Order of two Bloch levels at Γ in a hexagonal lattice with plane group p3m1

A particle in the infinite continuum has H = −∇² + V, with

V = 0.4 C₁ − 0.1 C₂
C₁ = sin x − sin y − sin(x − y)
C₂ = cos(3x − 2y) + cos(3x − y) + cos(2x − 3y) + cos(2x + y) + cos(x − 3y) + cos(x + 2y)

The coordinates are the phases bᵢ·r of the cell's reciprocal basis, so ∇² = ∂x² + ∂x∂y + ∂y², with energies in units of ħ²b₁²/2m. Reciprocal vectors G = (h, j) have integer entries, and |G|² = h² + hj + j².

At Bloch vector k = (0, 0), sector A is odd under (x, y) → (−x + y, y) and (−y, −x). Sector B is even under (−x + y, y) and (−y, −x). Bound their lowest levels, E_A and E_B, and Δ = E_B − E_A.

Bounds are rounded outwards (lower ones down, upper ones up), and each term in a sum's upper bound is rounded up. Percentages, and bounds on Δ for this V, come from the printed numbers.

Term by term V ≥ −(0.4×3 + 0.1×6) = −1.8, and subdividing the cell proves V ≥ v = −1.02.

Sector A has symmetrized waves of kinetic energy 3, 7, 7, …, of which five are needed.

function | kinetic energy t | mean square
f₁ = sin(2x − y) − sin(x − 2y) − sin(x + y) | 3 | 3/2
f₂ = cos(3x − 2y) − cos(3x − y) − cos(2x − 3y) + cos(2x + y) + cos(x − 3y) − cos(x + 2y) | 7 | 3
f₃ = sin(3x − 2y) + sin(3x − y) − sin(2x − 3y) − sin(2x + y) − sin(x − 3y) − sin(x + 2y) | 7 | 3
f₄ = sin(4x − 3y) + sin(4x − y) − sin(3x − 4y) − sin(3x + y) − sin(x − 4y) − sin(x + 3y) | 13 | 3
f₅ = sin(5x − 3y) + sin(5x − 2y) − sin(3x − 5y) − sin(3x + 2y) − sin(2x − 5y) − sin(2x + 3y) | 19 | 3

C₁f₁ = (1/2) f₂
C₂f₁ = −(1/2) f₃ − (1/2) f₄ + (1/2) f₅
Vf₁ = 0.2 f₂ + 0.05 f₃ + 0.05 f₄ − 0.05 f₅

So f₁ has energy θ = 3, and squared couplings (after normalization) w₂ = 0.2²×2 = 0.08, w₃ = 0.05²×2 = 0.005, w₄ = 0.05²×2 = 0.005 and w₅ = 0.05²×2 = 0.005. W = V − v is nonnegative with mean 1.02 in f₁, so Cauchy–Schwarz gives W ≥ |Wf₁⟩⟨Wf₁|/⟨f₁, Wf₁⟩ (Aronszajn). This rank-one term lifts the lowest level of −∇² + v from 1.98 to at least E, for any E between that and the next level, 5.98, at which Σ w/(t + v − E) ≤ 1.02²/(E − 1.98) − 1.02. At E = 2.971 the left side is 0.085/3.009 + 0.005/9.009 + 0.005/15.009 ≤ 0.0283 + 0.0006 + 0.0004 = 0.0293 and the right is at least 0.0298, so E_A ≥ 2.971. V averages −0.1 in f₂, so f₁ + u f₂ has energy (3 + 0.8 u + 13.8 u²)/(1 + 2 u²), and u = −0.051 gives E_A ≤ 2.980.

Sector B starts at t = 0, 1, 1, …, of which three are needed.

function | t | mean square
g₁ = 1 | 0 | 1
g₂ = sin x − sin y − sin(x − y) | 1 | 3/2
g₃ = cos(3x − 2y) + cos(3x − y) + cos(2x − 3y) + cos(2x + y) + cos(x − 3y) + cos(x + 2y) | 7 | 3

C₁g₁ = g₂
C₂g₁ = g₃
Vg₁ = 0.4 g₂ − 0.1 g₃

Here θ = 0, and w₂ = 0.4²×(3/2) = 0.24 and w₃ = 0.1²×3 = 0.03. Now W has mean 1.02, and E = −0.4 lies between −1.02 and −0.02. The sum is 0.24/0.38 + 0.03/6.38 ≤ 0.632 + 0.005 = 0.637, against 1.02²/0.62 − 1.02 ≥ 0.658, so E_B ≥ −0.4. V averages 0 in g₂, so g₁ + u g₂ has energy (1.2 u + 1.5 u²)/(1 + 1.5 u²), and u = −0.33 gives E_B ≤ −0.19.

So far −3.38 ≤ Δ ≤ −3.161, which already puts B lower. Now let P project on a sector's n functions of least kinetic energy, listed above or not. Ritz's upper bound ignores the rest. Schur's lower bound keeps the couplings to them, but lowers V to −1.02 among them. Aronszajn's lowers W = V + 1.02 ≥ 0 to WP(PWP)⁻¹PW, and also bounds the second level, which Temple's inequality needs.

sector | n | Ritz (upper) | Schur | Aronszajn | Temple | (upper − best lower)/splitting | time
A | 1 | 3.000 | 2.970 | 2.971 | 2.968 | 0.90% | 2 ms
A | 3 | 2.9779 | 2.9766 | 2.9766 | 2.9744 | 0.041% | 2 ms
A | 8 | 2.9767438 | 2.9767368 | 2.9767368 | 2.9767107 | 0.00022% | 3 ms
B | 1 | 0.00 | −0.51 | −0.40 | no bound | 12% | 3 ms
B | 3 | −0.220 | −0.238 | −0.236 | −0.283 | 0.50% | 3 ms
B | 8 | −0.23261 | −0.23310 | −0.23308 | −0.23728 | 0.015% | 3 ms
B | 19 | −0.23305396 | −0.23305419 | −0.23305419 | −0.23306013 | 7.2×10⁻⁶% | 2 ms

Hence −3.20979799 ≤ Δ ≤ −3.20979076, and B is lower. Among all the levels at this k (uncertified), E_A is band 13 and E_B is band 1.

First-order perturbation theory gives Δ = −3. Second order gives 3 − 0.085/4 − 0.005/10 − 0.005/16 ≈ 2.97794 for A, which is provably too high, by about 0.037% of |Δ|. For B it gives 0 − 0.24/1 − 0.03/7 ≈ −0.24429, which is provably too low, by about 0.35% of |Δ|.

By Hellmann–Feynman, ⟨C⟩ is a level's slope in that term's amplitude. Every term has mean 0 in f₁ and g₁. The means in the converged states are uncertified, and the last column is proved.

term | mean in state A | in state B | Δ without the term
C₁ | −0.11 | −1.08 | [−3.01, −3.00]
C₂ | 0.05 | 0.06 | [−3.22, −3.21]